Grand potential of free fermions on a two-dimensional net with coordination 2 and 4 at T = 1/4

The infinite net has sites A to E in each cell (r₁,r₂). The bonds are A–A(0,1), A–B, A–E(−1,0), B–B(0,1), B–C, C–C(0,1), C–D, D–E, E–E(0,1) and their translates, where a bare letter means cell 0. Spinless fermions hop with the one-particle matrix h, whose elements are −1 on every bond, at zero chemical potential. With Boltzmann's constant 1, bound W = −T ln 2 − Ω, where Ω is the grand potential per site.

Bounds are rounded outwards (lower ones down, upper ones up), and the gaps between them come from the printed numbers.

Over h's eigenvalues ε, Ω = ⟨ε⟩/2 − T⟨ln 2cosh(ε/2T)⟩. So W is the mean of g(x) = (1/4) ln cosh(2√x) over the spectrum of x = h². As a sum of T ln(1 + x/ν²) over Matsubara frequencies ν, g has derivatives of alternating sign. The largest absolute row sum of h is 4, so x ≤ 16.

Summing the squares in a row of hᵏ gives the diagonal of h²ᵏ.
At A and B, h²: 4×1² = 4; h⁴: 4² + 4×2² + 4×1² = 36; h⁶: 4×9² + 6×3² + 2×2² + 4×1² = 390; h⁸: 36² + 2×24² + 2×23² + 3×16² + 10² + 2×6² + 4×4² + 6×3² + 4×1² = 4568.
At C and E, h²: 4×1² = 4; h⁴: 4² + 2×2² + 6×1² = 30; h⁶: 9² + 2×8² + 5² + 4×3² + 2×2² + 6×1² = 284; h⁸: 30² + 2×23² + 16² + 2×13² + 3×10² + 2×6² + 4×4² + 4×3² + 6×1² = 3030.
At D, h²: 2×1² = 2; h⁴: 2² + 6×1² = 10; h⁶: 2×5² + 6×2² + 6×1² = 80; h⁸: 7×10² + 8×3² + 2×2² + 6×1² = 786.

For k = 0, 1, …, the moments mₖ = ⟨xᵏ⟩ begin 1, 18/5, 142/5, 1428/5, 15982/5, 189788/5, 467804, 29554396/5. The means of (16 − x)xᵏ begin 62/5, 146/5, 844/5, 6866/5, 65924/5, 697588/5.

A Gauss, Radau or Lobatto rule replaces the spectrum by a few weighted nodes with the same moments up to order K, fixing none, one or both ends of x's range as nodes. The others are the roots of a polynomial that is orthogonal under the weight which vanishes at those ends. The rule integrates a Hermite interpolant of g, whose remainder has one sign, so rules with a node at 0 give lower bounds and the others upper bounds.
K = 1: Lobatto gives (31/40) g(0) + (9/40) g(16), so W ≥ 0.411.
   Gauss gives g(18/5), so W ≤ 0.776.
K = 2: Radau gives (193/355) g(0) + (162/355) g(71/9), so W ≥ 0.561.
   Radau gives 0.9087 g(73/31) + (193/2115) g(16) ≈ 0.540 + 0.167, so W ≤ 0.707.
K = 3: Lobatto gives 0.4593 g(0) + 0.4943 g(422/73) + (277/5968) g(16) ≈ 0 + 0.5086 + 0.0848, so W ≥ 0.593.
   Gauss, from the roots of 193x² − 2292x + 2770, gives 0.75565 g(1.3656) + 0.244346 g(10.5101) ≈ 0.31233 + 0.35373, so W ≤ 0.667.
K = 4: Radau, from the roots of 277x² − 4245x + 11513, gives 0.35593 g(0) + 0.48324 g(3.521) + 0.16083 g(11.80) ≈ 0 + 0.370 + 0.248, so W ≥ 0.618.
   Radau, from the roots of 7753x² − 75617x + 72525, gives 0.6914 g(1.078) + 0.28446 g(8.675) + 0.024178 g(16) ≈ 0.242 + 0.370 + 0.044, so W ≤ 0.656.
K = 5: Lobatto, from the roots of 2901x² − 38300x + 84979, gives 0.3126 g(0) + 0.4778 g(2.822) + 0.19596 g(10.380) + 0.01359 g(16) ≈ 0 + 0.3187 + 0.2817 + 0.0248, so W ≥ 0.625.
   Gauss, from the roots of 20489x³ − 395390x² + 1818241x − 1168250, gives 0.5944 g(0.7646) + 0.29391 g(5.905) + 0.11165 g(12.63) ≈ 0.1613 + 0.3062 + 0.1790, so W ≤ 0.647.

Gaps are relative to the last row's midpoint, W ≈ 0.638, and some odd K are skipped.
K | W ≥ | W ≤ | gap/W
6 | 0.632 | 0.645 | 2.0%
7 | 0.6341 | 0.6410 | 1.1%
8 | 0.6360 | 0.6401 | 0.64%
10 | 0.6372 | 0.6388 | 0.25%
12 | 0.63766 | 0.63823 | 0.089%
14 | 0.63781 | 0.63803 | 0.034%
16 | 0.637875 | 0.637958 | 0.013%
18 | 0.637899 | 0.637932 | 0.0052%
20 | 0.637909 | 0.637922 | 0.0020%
These rules and 20 exact moments took 0.2 s. The high-temperature series begins 9/5 − 142/15 + 7616/75 − 2173552/1575 ≈ −1286, with growing terms. Over a range of T, K = 8 gives:
T | W ≥ | W ≤
1 | 0.357382 | 0.357384
1/2 | 0.51623 | 0.51643
1/4 | 0.6360 | 0.6401
1/8 | 0.704 | 0.720
1/16 | 0.739 | 0.763

Now reverse the hopping's sign on the A–A(0,1) and A–E(−1,0) bonds.
At A, h²: 4×1² = 4; h⁴: 4² + 4×1² = 20; h⁶: 4×5² + 10×1² = 110.
At B, h²: 4×1² = 4; h⁴: 4² + 2×2² + 4×1² = 28; h⁶: 9² + 2×7² + 5² + 2×3² + 2×2² + 8×1² = 238.
At C, h²: 4×1² = 4; h⁴: 4² + 2×2² + 6×1² = 30; h⁶: 9² + 2×8² + 5² + 2×3² + 2×2² + 8×1² = 268.
At D, h²: 2×1² = 2; h⁴: 2² + 6×1² = 10; h⁶: 2×5² + 4×2² + 6×1² = 72.
At E, h²: 4×1² = 4; h⁴: 4² + 6×1² = 22; h⁶: 2×6² + 2×5² + 2×2² + 10×1² = 140.
The moments become 1, 18/5, 22, 828/5, 7022/5, 64348/5, …, first differing at m₂. With the same K for both models, it takes K = 4 to prove that this lowers Ω, by W ≥ 0.669 against the old bound, W ≤ 0.656.